Is there a gap in a qutrit chain with the moves 01 ↔ 02, 10 ↔ 20 and 11 ↔ 22?

Each site of an infinite chain has the states |0⟩, |1⟩, |2⟩, and H = Σhᵢ, where hᵢ acts on 2 consecutive sites as P₁ + P₂ + P₃ + 2P₄, with orthogonal projectors on
P₁: 2|01⟩ + |02⟩
P₂: 2|10⟩ + |20⟩
P₃: 2|11⟩ − |22⟩
P₄: the span of |12⟩, |21⟩
Bound Δ, the infimum of the positive spectrum over all finite defects and domain walls between zero-energy states.

All bounds are rounded outwards (lower ones down, upper ones up). The percentage width comes from the printed bounds, as does the percentage after “at least”, which is rounded down.

The moves conserve the count N(1) + N(2). Up to period 3, the repeating pattern on which no term acts is 0.

Upper bounds. H maps a finite defect in such patterns only to other shapes and positions of it, and any positive level among these is at least Δ. A search of hundreds of defects for low levels gave these examples:
- …000 1 000… and …000 2 000… form a closed class, which stays in place. On it 5H = [[8,4], [4,2]]. Here there is 1 zero mode, and the next level is 2.
- …000 11 000…, …000 21 000…, …000 22 000… and …000 12 000… form a closed class, which stays in place. On it 5H = [[12,2,−2,2], [2,15,2,0], [−2,2,3,2], [2,0,2,15]]. Here the lowest level is at most 0.340118, a root of 125x³ − 750x² + 1205x − 328.

On 3 sites, h₁+h₂ splits the strings on which it acts into connected classes:
001 002 (and 1 more with this spectrum): [[4,2], [2,1]]/5, eigenvalues 0, 1
010 020: [[8,4], [4,2]]/5, eigenvalues 0, 2
011 012 021 022 (and 1 more with this spectrum): [[8,0,2,−2], [0,14,0,2], [2,0,11,0], [−2,2,0,2]]/5, characteristic polynomial 25x⁴ − 175x³ + 408x² − 340x + 56, eigenvalues 0.215, 1.50, 2.41, 2.87
101 102 201 202: [[8,2,2,0], [2,5,0,2], [2,0,5,2], [0,2,2,2]]/5, eigenvalues 0, 1 (×2), 2
111 122 221: [[8,−2,−2], [−2,11,0], [−2,0,11]]/5, characteristic polynomial (5x − 11)(5x² − 19x + 16), eigenvalues (19 − √41)/10, 11/5, (19 + √41)/10
112 211 222: [[14,0,−2], [0,14,−2], [−2,−2,2]]/5, characteristic polynomial (5x − 14)(5x² − 16x + 4), eigenvalues (8 − 2√11)/5, 14/5, (8 + 2√11)/5
121 (and 1 more with this spectrum): 4

A short certificate, checked exactly, is M = 0.5{h₁,h₂} + 0.5{h₂,h₃} + {h₁,h₃} + ΣᵢΣ_P aᵢ(P) g(P) Pᵢ ≥ 0, where h = Σg(P) P:
projector | g | a₁, a₂, a₃ | g − Σa
P₁ | 1 | 0, 0.78, 0.01 | 0.21
P₂ | 1 | 0.01, 0.8, −0.02 | 0.21
P₃ | 1 | 0.15, 0.5, 0.14 | 0.21
P₄ | 2 | 0.5, 0.8, 0.49 | 0.21
The anticommutators have total weight 1 at each distance up to 2, as in H², and farther terms commute and have products ≥ 0. So the translates of M add up to at most H² − 0.21H, and Δ ≥ 0.21.

Lower bounds. Let εₘ be the least nonzero level of m consecutive terms with open ends. Terms more than 1 apart commute, so their products are ≥ 0, and ‖h‖ ≤ 2. Squaring the block and adding its translates, as Knabe did, then gives Δ ≥ (mεₘ − 2)/(m − 1), which no length below makes positive. Gosset and Mozgunov's weights j(m + 1 − j) on the terms give (ε₇ − 1/6) at m = 7. More flexibly, a semidefinite program makes Σᵢⱼhᵢhⱼ/(m − |i − j|) − γΣhᵢ/m + Y⊗1 − 1⊗Y ≥ 0 on the block, where Y acts on the excited states of m − 1 terms, within each class of strings that they connect. Over all translates Y cancels and only distant products are missing, so H² ≥ γH and Δ ≥ γ.
m | largest matrix | εₘ ≥ | in the class of | Gosset–Mozgunov | unknowns in Y | γ | seconds
2 | 4 | 0.2153 | 011 | none | 5 | fails (≈ −0.24) | 0.02
3 | 8 | 0.2153 | 0011 | none | 43 | 0.340117 | 0.08
4 | 16 | 0.2153 | 00011 | none | – | not run | 0.03
5 | 32 | 0.2153 | 000011 | none | – | not run | 0.07
6 | 64 | 0.2153 | 0000011 | 0.00105 | – | not run | 0.2
7 | 128 | 0.2153 | 00000011 | 0.0486 | – | not run | 0.5

What mattered at m = 3. Each version of that inequality is limited by a worst block state (uncertified), whose products at distance 0, 1, … add up to about the best γ, in units of its energy. With Y = 0 it has 20, 60, 20% of its energy on successive terms (averaged over degenerate states), whereas Y forces equal shares.
version | % of its energy in the leading parts of h | products by distance | γ
Y = 0 | P₁: 30, P₂: 30, P₄: 28, P₃: 12 | 1.278, −1.581, ≈0 | none
no products beyond distance 1 | P₃: 56, P₄: 44 | 1.436, −1.673 | none
full | P₄: 37, P₁: 26, P₂: 26, P₃: 11 | 1.374, −1.386, 0.353 | 0.340117

So 0.340117 ≤ Δ ≤ 0.340118, a width of under 0.001% of the upper bound. The level ε₇ ≤ 0.2154, with 18, 32, ≈0, ≈0, ≈0, 32, 18% of its energy on successive terms (averaged over its degenerate states), lies at least 36% below Δ: the ends put it inside the bulk gap.